H₂⁺ at a bond length of 4 in a spheroidal cavity, lowest σu state: a short moment bootstrap, with its complete proof

An electron moves around two fixed nuclei on the z axis: A, of charge 1, at z = −2, and B, of charge 1, at z = 2. Its distances are a from A and b from B. A hard wall confines it to a + b ≤ 20. E is the lowest level with angular momentum 0 about the z axis that is odd in z. In atomic units, without the constant Coulomb energy between A and B,
  H = −∇²/2 + V, with V = −1/a − 1/b.
A large variational calculation gives E ≈ −0.695549 (computed). The task is to bound E from both sides without a basis set, by a proof that can be checked by hand.

Use the prolate spheroidal coordinates λ = (a + b)/4 and μ = (a − b)/4, and let p = λ² − μ², so that 1 ≤ λ ≤ 5, −1 ≤ μ ≤ 1 and V = −λ/p. The lowest state is unique and has no nodes beyond those that its symmetry forces, so it is χ times a function of λ and μ that is even in μ, where χ = z. As ∇²χ = 0, ∇²(χf) = χΔf, where Δf = ∇²f + 2∇χ·∇f/χ. Then
  |∇λ|² = (λ² − 1)/(4p), |∇μ|² = (1 − μ²)/(4p), ∇λ·∇μ = 0, Δλ = λ/p − 1/(2λp), Δμ = 1/(2μp) − μ/p.

Let ψ be the lowest state, ⟨X⟩ the mean of X with weight |ψ|², and g = ∇ ln(ψ/χ). For any function f, ⟨f(H − E)⟩ = 0, which after integrating by parts reads
  ⟨f|g|²/2 + f(V − E) − Δf/4⟩ = 0.
For any vector field Y, integrating by parts gives
  ⟨Y·g + div Y/2⟩ = 0,
where div includes the weight |χ|², so that div(h∇v) = ∇h·∇v + hΔv. Here Y and ∇f must stay bounded near the charges, have no jumps, and grow at most like a power, so that no boundary term is left. The bootstrap keeps a few of these identities, forgets that they come from a wave function, and allows any probability distribution of the configuration and of g that satisfies them. The bound is the lowest energy of any allowed distribution. An identity that this distribution already satisfies can't improve it alone. One that it violates may not either, if other distributions tie with it. To prove a bound, add the identities with multipliers, so that f and Y become sums. Completing the square in g gives
  ⟨f(V − E) − Δf/4 + div Y/2 − |Y|²/(2f)⟩ ≤ 0, provided that f ≥ 0.
So if the function in these brackets is nowhere negative with E₀ in place of E, then (E − E₀)⟨f⟩ ≥ 0, and E ≥ E₀. “Proved” means that this was verified rigorously for all configurations by Bernstein subdivision. Proved bounds are rounded outwards. Limits are for ε → 0⁺, and a vanishing probability can still add to a mean that is large there. The distributions are rounded, so they meet even the kept identities only to within about 3% of their terms.

Each round scans a list of 15 simple identities for single additions, taking each f with its matching Y. It also looks for groups, by adding all the identities up to some degree and, if they gain, dropping the least useful in turn. It sets aside additions that gain too little, are numerically doubtful, or would bring more than 6 new identities or 9 in all. Of the rest it keeps the one with the largest estimate of ln(old gap/new gap)/(n + 1), even if another has a better bound. Here n is the number of identities added, and the gap is to the computed E. Any other additions shown are picked afterwards, and only if their bounds are worse and don't nearly tie. The tests on the distributions also come afterwards, and play no part in the choice.

Start with (1) and (2):
  (1) f = 1: ⟨|g|²⟩/2 − ⟨λ/p⟩ − E = 0.
  (2) Y = ∇λ: ⟨∇λ·g⟩ + ⟨λ/p⟩/2 − ⟨1/(λp)⟩/4 = 0.
With f = 1 and Y = 4∇λ, E ≥ −1.8 is proved.
The allowed distribution with the lowest energy is about this one (computed), which no wave function has:
  probability 1 at λ = 5, μ = 1 (at the wall, on the axis, 8.0 from B), with g = −4∇λ
  probability 7.2ε at λ = 1 + ε, μ = 1 (at B), with g = −4∇λ

Round 1. Some of the candidate identities, tested on this distribution with E = −1.8:
  (3) Y = λ∇λ: ⟨λ∇λ·g⟩ + 5⟨λ²/p⟩/8 − 3⟨1/p⟩/8 = 0.
    Here the left side is −5.00 + 2.90 − 1.37 ≈ −3.47.
  (4) Y = μ∇μ: ⟨μ∇μ·g⟩ + 3⟨1/p⟩/8 − 5⟨μ²/p⟩/8 = 0.
    Here the left side is 0 + 1.37 − 2.28 ≈ −0.91.
  (5) f = λ²: ⟨λ²|g|²⟩/2 + 3⟨1/p⟩/8 − 5⟨λ²/p⟩/8 − ⟨λ³/p⟩ − E⟨λ²⟩ = 0.
    Here the left side is 50.0 + 1.4 − 2.9 − 8.8 + 45.0 ≈ 84.7.
  (6) Y = λ²∇λ: ⟨λ²∇λ·g⟩ + 3⟨λ³/p⟩/4 − ⟨λ/p⟩/2 = 0.
    Here the left side is −25.0 + 6.6 − 1.9 ≈ −20.3.
  (7) f = λ: ⟨λ|g|²⟩/2 + ⟨1/(λp)⟩/8 − ⟨λ/p⟩/4 − ⟨λ²/p⟩ − E⟨λ⟩ = 0.
    Here the left side is 10.0 + 0.5 − 1.0 − 4.6 + 9.0 ≈ 13.9.
  (8) Y = λμ∇μ: ⟨λμ∇μ·g⟩ + 3⟨λ/p⟩/8 − 5⟨λμ²/p⟩/8 = 0.
    Here the left side is 0 + 1.43 − 2.38 ≈ −0.95.
Adding identities to those kept so far would give (computed):
  (3): E ≥ −1.26
  (5) and (6): E ≥ −1.26
  (8): E ≥ −0.94
  (4) and (7): E ≥ −0.72
Keep (4) and (7). Leaving one of them out would give, for example (computed):
  (4) alone: E ≥ −0.88
  (7) alone: E ≥ −1.25
With none left out, the optimum is near f = 1 + 0.246λ and Y = 3.86∇λ − 1.39μ∇μ.
The search goes on, and adds identities in two more rounds. A short proof is then sought for each round in turn, from the last back, and this is the latest round that gives one. The best bound proved along the way, by Bernstein subdivision, is E ≥ −0.7054, with f = 1 + 0.45λ + 0.24μ² and Y = (4.604 + 0.15λ² + 0.4μ²)∇λ − 1.593μ∇μ.

For a short proof, settle for E₀ = −0.723. Try larger and larger scales for the multipliers, rounding them to whole numbers one at a time and optimizing the rest again. The shortest proof found has f = 15 + 4λ and Y = 59∇λ − 21μ∇μ. Then
  Δf = 2(2λ − 1/λ)/p
  div Y = −(118/λ + 63 − 236λ − 105μ²)/(4p)
  |Y|² = 3481(λ² − 1)/(4p) + 441μ²(1 − μ²)/(4p)
  U = f(V − E₀) − Δf/4 + div Y/2 = 0.25(−57/λ − 0.5(63 − 108λ + 32λ² − 105μ²) + 2.892p(15 + 4λ))/p
No term of f is negative, so it remains to show that 2fU ≥ |Y|². Multiply by D = 500λ(λ² − μ²), which is positive:
  2DU = −14250 − 7875λ + 13500λ² + 6845λ³ + 2280λμ² + 2892λ⁴ − 2892λ²μ²
  D|Y|² = −435125λ + 435125λ³ + 55125λμ² − 55125λμ⁴
  N = D(2fU − |Y|²) = −213750 + 260000λ + 171000λ² − 278450λ³ − 20925λμ² + 70760λ⁴ − 34260λ²μ² + 11568λ⁵ − 11568λ³μ² + 55125λμ⁴
N/(Df²) is lowest near λ = 1.5, μ = 0.94, so try simple squares, including some that are small there, along with factors that can't be negative in any configuration, and choose among them by linear programming:
  N = 100(235 + 26λ)(3 − 2λ)²(λ² − 1) + 2λ(565 + 160λ + 139μ²)(5μ² − 3λ)² + 1300λ(3 − 2λ)²(λ − 1) + 226λ(5μ² − 2λ²)² + (2250 + 633λ + 261λ² + 8μ²)(λ − 1)³ + λ(1 − μ²)³(6983 + 112λ) + 8μ² + 46λ³ + 30λ⁴ + 3λ⁵ + 42λ³μ² + 276λμ⁴ + 4λ²μ⁴ + 33λμ⁶ + 112λ²μ⁶
In the final forms, every term is a product of squares and of factors that are nonnegative in the allowed ranges, so N ≥ 0 everywhere, and E ≥ −0.723.

For an upper bound, try ψ = χP, with P equal to (5 − λ) times a polynomial. With the parameters optimized (computed), a constant polynomial gives −0.2685. Add up to three more terms, one at a time, for as long as each closes at least 5% of the gap to the computed E and leaves the working short.
For the first of them, seven candidates are tried. The best, and a few of those that do clearly worse, would give:
  λ: −0.3933
  λ³: −0.3314
  λμ²: −0.2931
  μ⁴: −0.2690
  μ²: −0.2691
Keep λ.
The other six are tried for the next term, and are listed in the same way:
  μ⁴: −0.3943
  λμ²: −0.3937
  λ³: −0.4867
  λ²: −0.5109
  λ²μ²: −0.3975
Keep λ².
The other five are tried for the next term, and are listed in the same way:
  λμ²: −0.5114
  λ³: −0.5978
  μ²: −0.5124
Keep λ³.

Take S = 0 and P = (48 − 40λ + 11λ² − λ³)(5 − λ). By the variational principle E ≤ ⟨WP² + |∇P|²/2⟩/⟨P²⟩, where ⟨X⟩ is now the mean of X with weight |χ|². Here
  W = V + ΔS/2 − |∇S|²/2 = −λ/p
  P² = 57600 − 119040λ + 107104λ² − 54800λ³ + 17441λ⁴ − 3536λ⁵ + 446λ⁶ − 32λ⁷ + λ⁸
  |∇P|²/2 = −(15376 − 23560λ − 399λ² + 18504λ³ − 14021λ⁴ + 4960λ⁵ − 952λ⁶ + 96λ⁷ − 4λ⁸)/(2p)
The volume element times |χ|² is proportional to λ²μ²(λ² − μ²), with μ from 0 to 1 and λ from 1 to 5. Every integrand is then a polynomial.
With the exact means, ⟨P²⟩ ≈ 6.3951 and ⟨WP² + |∇P|²/2⟩ ≈ −3.7860, which proves E ≤ −0.5920.

Together, −0.723 ≤ E ≤ −0.5920, a window of 0.131.